Band bottom of a rhombohedral array of quantum dots with space group R3̄m

A particle in the infinite continuum has H = −∇²/(4π²) + V. The cell is spanned by two unit vectors 120° apart and a perpendicular one of length 3, with extra translations (2/3, 1/3, 1/3) and (1/3, 2/3, 2/3). With centres in fractional coordinates, V = −2.5 in a ball of radius 0.28 centred at (0, 0, 0); and V = 0 elsewhere. Bound its least energy E₀.

Bounds are rounded outwards (lower ones down, upper ones up), and each term in a sum's upper bound is rounded up. Percentage widths come from the printed numbers.

The balls fill f = 3×(4π/3)×0.28³/(3×√3/2) ≈ 0.106177 of the cell. So ⟨V⟩ ≈ −0.26544, its variance is σ² ≈ 0.5931, and −2.5 ≤ E₀ ≤ −0.265. Wave vectors are listed in the reciprocal basis, so exp(2πi G·r) is periodic for integers G = (h, j, l) with j + l − h divisible by 3, and |G|² = (4/3)[h² + hj + j² + (1/12)l²]. The ground state is periodic, and every wave but the constant has kinetic energy t = |G|² ≥ 1. Temple's bound fails, since 1 − 2.5 doesn't exceed ⟨V⟩. Capping all those t at 1 lowers H to 1 + V minus the projector on the constant. So E is a lower bound if 1 + V − E is positive, with harmonic mean at least 1. At E = −1.66 that mean is 1/(0.106177/0.16 + 0.893823/2.66) ≈ 1.0004.

The Fourier coefficients are V(G) = V f F S, where F = 3(sin x − x cos x)/x³ at x = 2π|G| × radius, and S is the mean of exp(−2πi G·r) over the centres. Let w sum |V(G)|² over a set of equivalent G, so that by Parseval the w total σ². Off the constant, H ≥ t − 2.5, so by the Schur complement any E below −1.5 with Σ w/(t − 2.5 − E) ≤ ⟨V⟩ − E is a lower bound. Try E = −1.591, with F and w calculated from unrounded values:

G | count | t | x | F | S | w | w/(t − 0.909) ≤
(0, 0, 3) | 2 | 1 | 1.76 | 0.723 | 1 | 0.07362 | 0.8091
(1, 0, 1) | 6 | 13/9 | 2.11 | 0.619 | 1 | 0.16182 | 0.3023
(0, 1, 2) | 6 | 16/9 | 2.35 | 0.548 | 1 | 0.1267 | 0.1459
(1, 0, 4) | 6 | 28/9 | 3.10 | 0.315 | 1 | 0.04200 | 0.0191
(1, 1, 0) | 6 | 4 | 3.52 | 0.200 | 1 | 0.0169 | 0.0055
(0, 0, 6) | 2 | 4 | 3.52 | 0.200 | 1 | 0.00563 | 0.0019
(0, 1, 5) | 6 | 37/9 | 3.57 | 0.187 | 1 | 0.0149 | 0.0047
(1, 1, 3) | 12 | 5 | 3.93 | 0.101 | 1 | 0.00863 | 0.0022

The remaining 0.143, or 24% of σ², has t ≥ 49/9 and adds at most 0.0316. The total, 1.3223, is under ⟨V⟩ − E ≥ 1.3255, so E₀ ≥ −1.591, which beats −1.66.

In real space, cut out a ball of radius 0.5 around each dot, with a free (Neumann) wall, which can only lower the energy. These don't overlap, and H ≥ 0 between them. At E = −1.012 the radial solution sin(qr)/r has q ≈ 7.6645, no node, and u′/u ≈ −8.541 at r = 0.28. The outer solution, with decay rate 6.3208 and no slope at the wall, has the lower value −8.544 there. Joined, they make a positive u with Hu ≥ Eu, so E₀ ≥ −1.012, which is better than −1.591.

Now keep all waves below t = Λ, and write [g] for a function's matrix in them. Schur's bound subtracts ([V²] − [V]²)/(Λ − 2.5 − E) from [V]. Capping the kinetic energy at Λ replaces [V] by [1/(Λ + V − E)]⁻¹ − Λ + E, since a positive g is at least [1/g]⁻¹. Either way, E is a lower bound if t plus that matrix has no eigenvalue below E.

waves | Λ | Ritz (upper) | Schur | capped | width/(⟨V⟩ − E₀) | time
1 | 1 | −0.26 | −1.87 | −1.66 | 205% | 5 ms
15 | 28/9 | −0.75 | −1.35 | −1.09 | 50% | 6 ms
53 | 52/9 | −0.929 | −1.019 | −0.996 | 9.8% | 12 ms
139 | 12 | −0.938 | −0.968 | −0.965 | 4.0% | 32 ms
405 | 208/9 | −0.9462 | −0.9553 | −0.9548 | 1.3% | 0.3 s
1009 | 385/9 | −0.9481 | −0.9516 | −0.9515 | 0.50% | 2.8 s

So −0.9515 ≤ E₀ ≤ −0.9481. The table's percentages take ⟨V⟩ − E₀ as 0.68266. From 139 waves on, the width falls about as Λ^−1.6. The Ritz state has kinetic energy 0.84, and 71% of its weight in the balls, which fill 11%.

Second-order perturbation theory has Σw/t ≈ 0.0736 + 0.1120 + 0.0713 + 0.0135 + 0.0042 + 0.0014 + 0.0036 + 0.0017, plus at most 0.0263. Its energy, in [−0.574, −0.546], is provably too high.

At other strengths:

V scaled by | ⟨V⟩ | capped, one wave | E₀ from 405 waves
−1 | 0.265 | 0.077 | [0.1248, 0.1263]
0.25 | −0.066 | −0.132 | [−0.0901, −0.0897]
1 | −0.265 | −1.660 | [−0.9548, −0.9462]
4 | −1.062 | −9.117 | [−7.775, −7.718]